Chiral XY chain with a biquadratic coupling in the potential (1 − cos x) + 0.8(1 − cos 2x)

An infinite classical chain has planar spins at angles xᵢ, and H = Σ [W(xᵢ₊₁ − xᵢ) + V(xᵢ)], with W(d) = 1 − cos(d − a) + 0.2(1 − cos 2d) and V(x) = (1 − cos x) + 0.8(1 − cos 2x). Bound the least energy per site, E₀, over all configurations and mean twists, for a = 30°, 60°, 95°, 115°, 150° and 155°.

Bounds are rounded outwards (lower ones down, upper ones up) after allowing for numerical error, so even a round value can move by one in the last place. Gaps come from the printed bounds.

Give the link from x to y the energy W(y − x) + (V(x) + V(y))/2 + u(y) − u(x). For any bounded u the last two terms telescope, so the cheapest link bounds E₀ from below. The symmetry (x, y) → (−y, −x) allows an odd u, so take u = Σ bₘ sin mx, with m = 1 to n. A linear program chooses the bₘ, and interval arithmetic on a refined grid, with a bound on the curvature between its points, proves each minimum. By periodicity only |y − x − a| ≤ π matters.

For a = 30°, the trial state, from a search of periodic ones, has every x = 0°. It gives E₀ ≤ 0.13398, while states with mean steps of 51.4° and 60° lie 757% and 883% higher (such comparisons use unrounded energies, and omit rivals with periods over 7 sites, which can lie closer or slightly lower). With u = 0 a cheapest link runs from about −5° to 5°, and changes sin x by 0.17, which a chain cannot do on average. Percentages are relative to the upper bound.

n | bₘ | lower bound | gap
0 | – | 0.0882 | 34%
1 | 0.5 | 0.13397 | 0.0075%

For a = 60°, the trial state has every x = 0°. It gives E₀ ≤ 0.50001, while states with mean steps of 51.4° and 60° lie 142% and 166% higher. With u = 0 a cheapest link runs from about −10° to 10°, and changes sin x by 0.35.

n | bₘ | lower bound | gap
0 | – | 0.344 | 31%
1 | 0.88 | 0.49995 | 0.012%

For a = 95°, the trial state has every x = 0°. It gives E₀ ≤ 1.08716, while states with mean steps of 72° and 51.4° lie 18% and 31% higher. With u = 0 a cheapest link runs from about −16° to 16°, and changes sin x by 0.55.

n | bₘ | lower bound | gap
0 | – | 0.818 | 25%
1 | 1.0 | 1.08715 | 0.00092%

For a = 115°, the trial state takes x = 16.5°, 180°, 343.5° and repeats 360° further on, a mean step of 120°. It gives E₀ ≤ 1.35309, while states with mean steps of 102.9° and 90° lie 0.25% and 0.44% higher. With u = 0 a cheapest link runs from about −18° to 18°, and changes sin x by 0.62. A step is skipped if the linear program's unrounded optimum gains under 0.1% on the step before.

n | bₘ | lower bound | gap
0 | – | 1.148 | 15%
1 | 0.38 | 1.3293 | 1.8%
2 | – | gains under 0.1% | –
3 | −0.2149, −0.0099, 0.2284 | 1.34418 | 0.66%
5 | not listed | 1.35107 | 0.15%

For a = 150°, the trial state takes x = 0°, 180° and repeats 360° further on, a mean step of 180°. It gives E₀ ≤ 1.13398, while states with mean steps of 154.3° and 144° lie 6.8% and 9.6% higher. With u = 0 a cheapest link runs from about 4° to 172°, and changes sin x by 0.069.

n | bₘ | lower bound | gap
0 | – | 1.0819 | 4.6%
1 | 0.05 | 1.0836 | 4.4%
2 | 0, −0.25 | 1.13397 | 0.00088%

For a = 155°, the trial state takes x = 0°, 180° and repeats 360° further on, a mean step of 180°. It gives E₀ ≤ 1.09370, while states with mean steps of 154.3° and 144° lie 8.8% and 12% higher. With u = 0 a cheapest link runs from about 3° to 173°, and changes sin x by 0.070.

n | bₘ | lower bound | gap
0 | – | 1.0570 | 3.4%
1 | 0.04 | 1.0582 | 3.2%
2 | 0, −0.2 | 1.09358 | 0.011%

The lower bounds took 2 s.